Limits on short-range order in an alloy on the hexagonal lattice of chains

The infinite hexagonal lattice of chains consists of the integer points (x, y, z), with metric R² = 3x² + 3xy + 3y² + 2z². A fraction θ of the sites hold solute atoms (n = 1), and the rest host atoms (n = 0). Each symmetry class of pairs has a mean P = ⟨nᵢnⱼ⟩ and a Warren–Cowley parameter α = (P − θ²)/(θ − θ²).

class | R² | example | pairs per site
1 | 2 | (0,0,0) to (0,0,1) | 1
2 | 3 | (0,0,0) to (1,0,0) | 3
3 | 5 | (0,0,0) to (1,0,1) | 6

Bound α₃ from both sides, over all arrangements with (θ, α₁, α₂) = (1/3, 0.75, 0.75), (1/2, −0.35, −0.1), (1/6, −0.2, 0), (1/5, −0.05, 0.4) or (1/4, 0.25, −0.15).

An inequality that holds in every state of a small cluster can be averaged over all the cluster's symmetry images. That makes it a linear constraint on the moments (θ, P₁, P₂, P₃) in any configuration, periodic or not. Below, a, b, c, … are the values on a cluster's sites, in order, and brackets give the classes of their pairs. Coexisting domains of periodic structures attain any weighted mean of their moments.

For (1/3, 0.75, 0.75), P = (1 + 2α)/9.
Trivially P₁ ≥ 0, so α₁ ≥ −1/2. Let I be solute atoms only where 2x − 2y + 3z ≡ 0 mod 6 (6-site cell, space group P6/mmm), with moments (1/6, 0, 0, 0). Let II be solute atoms only where y + z ≡ 0 mod 2 (2-site cell, space group Immm), with moments (1/2, 0, 1/6, 1/3). The mixture (1/2) I + (1/2) II attains it.
On the pair a (0,0,0), b (0,0,1) [in class 1], L₁ = ⟨b(1−a)⟩ = θ − P₁ ≥ 0.
P₁ = θ − L₁ ≤ 1/3, so α₁ ≤ 1. Let III be the pure host, with moments (0, 0, 0, 0). Let IV be the pure solute, with moments (1, 1, 1, 1). The mixture (2/3) III + (1/3) IV attains it.

Now fix α₁ = 0.75, so that P₁ = 5/18.
Trivially P₂ ≥ 0, so α₂ ≥ −1/2. Let V be solute atoms only where x − y − z ≡ 0 mod 3 (3-site cell, space group R-3m), with moments (1/3, 0, 0, 1/6). Let VI be solute atoms only where x − y ≡ 0 mod 3 (3-site cell, space group P6/mmm), with moments (1/3, 1/3, 0, 0). The mixture (1/6) V + (5/6) VI attains it.
On (0,0,0), (1,0,0) [in class 2], L₂ = ⟨b(1−a)⟩ = θ − P₂ ≥ 0.
P₂ = θ − L₂ ≤ 1/3, so α₂ ≤ 1. Let VII be solute atoms only where z ≡ 0 mod 2 (2-site cell, space group P6/mmm), with moments (1/2, 0, 1/2, 0). The mixture (11/18) III + (1/9) VII + (5/18) IV attains it.

Now fix α₂ = 0.75, so that P₁ = 5/18 and P₂ = 5/18.
On the right triangle a (0,0,0), b (1,0,0), c (0,0,1) [ac in class 1; ab in 2; bc in 3], the integer N = b+c−a has ⟨N⟩ = θ and ⟨N²⟩ = 3θ − 2P₁ − 2P₂ + 2P₃, so N(N−1) ≥ 0 gives L₃ = θ − P₁ − P₂ + P₃ ≥ 0.
P₃ = P₁ + P₂ + L₃ − θ ≥ 2/9, so α₃ ≥ 1/2. The mixture (1/2) III + (1/6) VI + (1/9) VII + (2/9) IV attains it.
On (0,0,0), (0,1,0), (1,0,1) [ab in 2; ac, bc in 3], (a+b−c)(a+b−c−1) ≥ 0 gives L₄ = θ + P₂ − 2P₃ ≥ 0.
P₃ = (θ + P₂ − L₄)/2 ≤ 11/36, so α₃ ≤ 7/8. The mixture (5/9) III + (1/6) V + (5/18) IV attains it. These bounds on α₃ span 25% of a lone pair's range, −1/2 to 1. They rule out α₃ = 0.

For (1/2, −0.35, −0.1), P = (1 + α)/4, so P₁ = 13/80 and P₂ = 9/40.
On a (0,0,0), b (1,0,0), c (0,1,0), d (0,0,1), e (1,0,1) [ad, be in 1; ab, ac, bc, de in 2; ae, bd, cd, ce in 3], N = a+b+c+d+e has ⟨N⟩ = 5θ and ⟨N²⟩ = 5θ + 4P₁ + 8P₂ + 8P₃, so (N−2)(N−3) ≥ 0 gives L₅ = 3 − 10θ + 2P₁ + 4P₂ + 4P₃ ≥ 0.
P₃ = (10θ + L₅ − 3 − 2P₁ − 4P₂)/4 ≥ 31/160, so α₃ ≥ −9/40. Let VIII be solute atoms only where 4x − 4y + 3z ≡ 0, 1, 2, 4, 7, 10 mod 12 (12-site cell, space group P6₃/mmc), with moments (1/2, 1/3, 1/6, 1/6). The mixture (27/80) II + (7/40) VII + (39/80) VIII attains it.
P₃ = (θ + P₂ − L₄)/2 ≤ 29/80, so α₃ ≤ 9/20. The mixture (1/80) III + (9/20) V + (3/8) II + (13/80) IV attains it. These bounds on α₃ span 34% of a lone pair's range, −1 to 1.

For (1/6, −0.2, 0), P = (1 + 5α)/36, so P₁ = 0 and P₂ = 1/36.
Trivially P₃ ≥ 0, so α₃ ≥ −1/5. The mixture (1/9) III + (5/6) I + (1/18) VII attains it.
P₃ = (θ + P₂ − L₄)/2 ≤ 7/72, so α₃ ≤ 1/2. The mixture (7/12) III + (1/4) V + (1/6) II attains it. These bounds on α₃ span 58% of a lone pair's range, −1/5 to 1.

For (1/5, −0.05, 0.4), P = (1 + 4α)/25, so P₁ = 4/125 and P₂ = 13/125.
Trivially P₃ ≥ 0, so α₃ ≥ −1/4. The mixture (39/125) III + (48/125) I + (12/125) VI + (26/125) VII attains it.
On the sites of L₃, (a−b+c)(a−b+c−1) ≥ 0 gives L₆ = θ + P₁ − P₂ − P₃ ≥ 0.
P₃ = θ + P₁ − P₂ − L₆ ≤ 16/125, so α₃ ≤ 11/20. The mixture (79/125) III + (36/125) II + (6/125) VII + (4/125) IV attains it. These bounds on α₃ span 64% of a lone pair's range, −1/4 to 1.

For (1/4, 0.25, −0.15), P = (1 + 3α)/16, so P₁ = 7/64 and P₂ = 11/320.
Trivially P₃ ≥ 0, so α₃ ≥ −1/3. Let IX be solute atoms only where 2y + z ≡ 0 mod 4 (4-site cell, space group Immm), with moments (1/4, 0, 1/12, 0). The mixture (69/160) I + (33/160) IX + (21/64) VI + (11/320) VII attains it.
On the sites of L₅, N = a+b+c−d−e has ⟨N⟩ = θ and ⟨N²⟩ = 5θ − 4P₁ + 8P₂ − 8P₃, so N(N−1) ≥ 0 gives L₇ = θ − P₁ + 2P₂ − 2P₃ ≥ 0.
P₃ = (θ − P₁ + 2P₂ − L₇)/2 ≤ 67/640, so α₃ ≤ 9/40. The mixture (51/160) III + (27/64) V + (9/40) VI + (11/320) IV attains it. These bounds on α₃ span 42% of a lone pair's range, −1/3 to 1.

The searches whose results were kept took 0.02 s, with candidate clusters and inequalities already listed.